Bounds from concavity in the Hubbard model on a chain with hexagons and four sites per cell at n = 1

Spin-½ electrons move on an infinite one-dimensional lattice with sites A, B, C and D in each cell. Each cell's bonds, with the far end's cell offset in brackets, are of five types:
  α: A–B
  β: B–D
  γ: C–D
  δ: A–A(1)
  ζ: D–D(1)
Coordination numbers are 3 for A, 2 for B, 1 for C, and 4 for D.

  H = −Σ_bonds t T_ij + Σ_sites (U/2) q_i²,

with T_ij = Σ_σ (c†_iσ c_jσ + h.c.) and q_i = n_i − 1. Here t = 1 and U = 8. There is n = 1 electron per site, and e is the ground-state energy per site. What do energy bounds at other values of U prove about w = ⟨∂H/∂U⟩ per site, in any ground state at U = 8?

Bounds on e and w are rounded outwards (lower ones down, upper ones up). Gaps come from the printed numbers.

Here w = 0.125⟨q_i² on A⟩ + 0.125⟨q_i² on B⟩ + 0.125⟨q_i² on C⟩ + 0.125⟨q_i² on D⟩, averaged over equivalent terms. The ground state at U = 8 is a trial state at any other U, so e(U) ≤ e(8) + (U − 8)w. A lower bound at a larger U therefore limits w from below, and one at a smaller U from above.

Lower bounds come from Anderson's argument. In a symmetry-averaged state equivalent terms have equal means, so one cell of H has the same mean as any cluster operator h with the same total coefficient for each type of term. That mean is at least the lowest level of h over all particle numbers, or the sum of these if several clusters share h. The coefficients are optimized on the sites A0 B0 C0 D0 D1 (I) and A0 A1 B1 D1 A2 (II), and then on A0 D0 A1 B1 C1 D1 A2 D2, there with T_ij and S_i·S_j allowed on further pairs (S_i the spin at i), in 7 s a point. Sites are named by position, so B1 is site B of cell 1. Upper bounds are from matrix-product states of bond dimension up to 56. The gap between the two is given relative to the energy that the upper bound gains over uncorrelated sites, filled at random so as to minimize just the on-site terms. These have energy 0.

At U = 8, with sites numbered from 1 as listed, the coefficients on five sites round to
  h on I = −0.21 T_12 − 0.84 T_24 − T_34 − T_45 − 0.06 q_1² + 2.13 q_2² + 4 q_3² + 3.83 q_4² + 0.2 q_5².
  h on II = −0.79 T_23 − 0.16 T_34 − (T_12 + T_25)/2 + 0.29(q_1² + q_5²)/2 + 3.77 q_2² + 1.87 q_3² − 0.03 q_4².
With 0, 1, 2, … electrons the lowest levels are about 10.10, 4.96, 1.18, −0.87, −1.319, −1.317, −1.319, −0.87, 1.18, 4.96, 10.10 on I; 5.90, 1.73, −0.33, −0.59, −0.709, −0.713, −0.709, −0.59, −0.33, 1.73, 5.90 on II. The proved minima give e ≥ [−1.3187 − 0.7126]/4 ≥ −0.508.

At U = 16, the coefficients on five sites round to
  h on I = −0.24 T_12 − 0.83 T_24 − T_34 − T_45 − 0.03 q_1² + 4.51 q_2² + 8 q_3² + 7.89 q_4² + 0.12 q_5².
  h on II = −0.76 T_23 − 0.17 T_34 − (T_12 + T_25)/2 + 0.44(q_1² + q_5²)/2 + 7.59 q_2² + 3.49 q_3² − 0.01 q_4².
The levels are about 20.49, 11.41, 4.03, −0.41, −0.708, −0.710, −0.708, −0.41, 4.03, 11.41, 20.49 on I; 11.51, 3.72, 0.14, −0.15, −0.346, −0.351, −0.346, −0.15, 0.14, 3.72, 11.51 on II. The proved minima give e ≥ [−0.7104 − 0.3507]/4 ≥ −0.266.

The table's other lower bounds, including all those on 8 sites, come from separate certificates that are not shown. Unless stated otherwise, what follows uses the better lower bound in each row.
U | lower bound, 5 sites | lower bound, 8 sites | upper bound | gap
0 | −1.479 | −1.353 | – | –
2 | −1.098 | −0.960 | – | –
4 | −0.827 | −0.692 | −0.640 | 8.1%
6 | −0.638 | −0.518 | – | –
8 | −0.508 | −0.406 | −0.368 | 10%
12 | −0.351 | −0.277 | – | –
16 | −0.266 | −0.208 | −0.192 | 8.3%
24 | −0.177 | −0.139 | – | –
32 | −0.133 | −0.103 | – | –

The chords from U = 8 are:
  to 0: w ≤ (−0.368 + 1.353)/8 ≤ 0.124
  to 2: w ≤ (−0.368 + 0.960)/6 ≤ 0.099
  to 4: w ≤ (−0.368 + 0.692)/4 ≤ 0.081
  to 6: w ≤ (−0.368 + 0.518)/2 ≤ 0.075
  to 12: w ≥ (−0.277 + 0.368)/4 ≥ 0.022
  to 16: w ≥ (−0.208 + 0.368)/8 ≥ 0.020
  to 24: w ≥ (−0.139 + 0.368)/16 ≥ 0.014
  to 32: w ≥ (−0.103 + 0.368)/24 ≥ 0.011
So 0.022 ≤ w ≤ 0.075, from U = 12 and 6. The trial state has 0.041 (uncertified). With five sites the range is 0.012 to 0.115.

At U = 4 the best chords go to 6 and 2: w ≥ (−0.518 + 0.640)/2 ≥ 0.061 and w ≤ (−0.640 + 0.960)/2 ≤ 0.160, against 0.107 in the trial state.
At U = 16 the best chords go to 24 and 12: w ≥ (−0.139 + 0.192)/8 ≥ 0.006 and w ≤ (−0.192 + 0.277)/4 ≤ 0.022, against 0.012 in the trial state.
Thus w falls by at least 0.039 from U = 4 to 16. Concavity also fills in the table: e(10) is at least the average of −0.406 and −0.277, so at least −0.342, and at most −0.368 + 2 × (0.075) ≤ −0.218.